Stability against breakup of charges (−2, −1, −1, +3, +1) of masses (10, 3, 3, 1, 1) in a plane

Five point charges move in a continuous plane, with H = Σ pᵢ²/2mᵢ + Σᵢ<ⱼ qᵢqⱼ/rᵢⱼ and ħ = 1. Particles 1 to 5 have charges −2, −1, −1, +3, +1 and masses 10, 3, 3, 1, 1. E is the bottom of the spectrum, at zero total momentum, with identical particles symmetric in space. Labels such as 14 name groups of particles. Is there a bound state, and by how much?

All bounds are rounded outwards (lower ones down, upper ones up), with T rounded up. Percentages come from the printed numbers and, except the first trial function's, are rounded down.

By the HVZ theorem the continuum starts at the lowest breakup into two fragments. A trial energy proves binding only against lower bounds on those. A fragment with no attraction counts as 0, and a pair with attraction −g/r and ν = 1/mᵢ + 1/mⱼ has −2g²/ν. Triples are bounded below by a verified local energy (Barta) or by their pairs, and quadruples by a splitting into triples. Upper bounds come from Gaussians or from their own breakups. Rounded outwards:
14: g = 6, ν = 1.1, energy [−65.455, −65.454]
15: g = 2, ν = 1.1, energy [−7.273, −7.272]
24, 34: g = 3, ν = 4/3, energy −13.5
25, 35: g = 1, ν = 4/3, energy −1.5
124, 134: [−70.156, −69.853], at least 6.7% below its pair 14
125, 135: [−7.293, −7.272], not shown to be below its pair 15
145: [−65.561, −65.454], not shown to be below its pair 14
234: [−24.145, −24.055], at least 78% below its pair 24
235: [−1.742, −1.730], at least 15% below its pair 25
245, 345: [−13.523, −13.500], not shown to be below its pair 24
1234: [−73.427, −70.533]
1235: [−7.286, −7.272]
1245, 1345: [−71.012, −69.854]
2345: [−24.373, −24.055]

The breakups, up to symmetry, are:
fragments | their charges | energy
124 + 35 | 0, 0 | [−71.656, −71.353]
1234 + 5 | −1, +1 | [−73.427, −70.533]
1245 + 3 | +1, −1 | [−71.012, −69.854]
235 + 14 | −1, +1 | [−67.197, −67.184]
145 + 23 | +2, −2 | [−65.561, −65.454]
234 + 15 | +1, −1 | [−31.418, −31.327]
2345 + 1 | +2, −2 | [−24.373, −24.055]
125 + 34 | −2, +2 | [−20.793, −20.772]
245 + 13 | +3, −3 | [−13.523, −13.500]
1235 + 4 | −3, +3 | [−7.286, −7.272]
123 + 45 | −4, +4 | 0
The threshold is in [−73.427, −71.353]. If the lowest breakup has oppositely charged fragments, their 1/r tail binds them. So it's enough to get below the breakups whose fragments aren't oppositely charged, which lie at or above −71.656 (124 + 35).

A first trial function is exp(−Σ aᵢⱼrᵢⱼ²), with a₁₄ = 47, a₁₅ = 0.098, a₂₄ = a₃₄ = 0.42, a₂₅ = a₃₅ = 0.37 and the rest zero. Its kinetic energy is Σaν ≈ (47 × 1.1 + 0.098 × 1.1 + 2 × 0.42 × 4/3 + 2 × 0.37 × 4/3) ≈ 53.9. Each ⟨1/r⟩ is √(2π/Ω), where Ω is the pair's resistance in a network of conductances aᵢⱼ: Ω₁₂ = Ω₁₃ = 1.730, Ω₁₄ = 0.02124, Ω₁₅ = 2.049, Ω₂₃ = 2.532, Ω₂₄ = Ω₃₄ = 1.712, Ω₂₅ = Ω₃₅ = 1.841, Ω₄₅ = 2.036. The potential energy is 4 × 1.906 − 6 × 17.20 − 2 × 1.751 + 1.575 − 6 × 1.916 − 2 × 1.847 + 3 × 1.757 ≈ −107.4. The total, about −53.5, is 27% short of −73.427.

Sums of such Gaussians, symmetrized and with every aᵢⱼ locally optimized as a random search adds terms, under a growing cap on their widths, give in ball arithmetic the upper bounds U. Margins are relative, and rounded down.
Gaussians | U | margin below −73.427 | below −71.353 (no proof) | seconds
1 | −55.6 | −24.3% | −22.1% | 0.03
4 | −69.7 | −5.08% | −2.32% | 0.1
12 | −71.5 | −2.63% | 0.206% | 0.7
35 | −72.118 | −1.79% | 1.07% | 1.7
100 | −72.259 | −1.60% | 1.26% | 4.8
300 | −72.286 | −1.56% | 1.30% | 28

U first passes −71.656 with 35 Gaussians, so the system is bound. But U doesn't get below −73.427, so no least binding energy is proved. A separate splitting of H into triples gives E ≥ −78.59, so the binding energy is at most 7.24.

In the last trial state (⟨1/r⟩ is rounded so as to raise the energy, and ⟨r⟩ is uncertified):
pairs | qᵢqⱼ | ⟨1/r⟩ | ⟨r⟩ | ⟨r⟩ of the pair alone
12, 13 | +2 | 5.1255 | 0.348 | –
14 | −6 | 21.589 | 0.0928 | 0.0917
15 | −2 | 2.6304 | 0.673 | 0.275
23 | +1 | 2.9654 | 0.519 | –
24, 34 | −3 | 5.8080 | 0.352 | 0.222
25, 35 | −1 | 2.8752 | 0.658 | 0.667
45 | +3 | 2.4515 | 0.680 | –
Its potential energy is thus V ≤ −144.57, and its kinetic energy is found to be T ≤ 63.620/m₁ + 5.6165/m₂ + 5.6165/m₃ + 60.709/m₄ + 1.4718/m₅. For other masses the same state, best dilated, gives E ≤ −V²/(4T). That proves binding if it's below each breakup whose fragments don't have opposite charges, since a 1/r tail binds any that do. For a fragment of three or more, lighter particles keep the lower bound, and ones f times as heavy at worst multiply it by f. For example:
change | T | E ≤ | those breakups ≥ | verdict
m₁ × 0.8 | 73.878 | −70.72 | −71.66 (124 + 35) | undecided
m₁ × 1.25 | 71.015 | −73.57 | −89.20 (124 + 35) | undecided
m₂ × 0.8 | 72.756 | −71.81 | −71.66 (124 + 35) | bound
m₂ × 1.25 | 71.913 | −72.65 | −89.20 (124 + 35) | undecided
m₄ × 0.8 | 87.465 | −59.73 | −71.66 (124 + 35) | undecided
m₄ × 1.25 | 60.146 | −86.87 | −89.20 (124 + 35) | undecided
m₅ × 0.8 | 72.656 | −71.91 | −71.42 (124 + 35) | bound
m₅ × 1.25 | 71.993 | −72.57 | −71.93 (124 + 35) | bound
m₂ and m₃ × 0.8 | 73.224 | −71.35 | −71.57 (124 + 35) | undecided
m₂ and m₃ × 1.25 | 71.539 | −73.03 | −89.28 (124 + 35) | undecided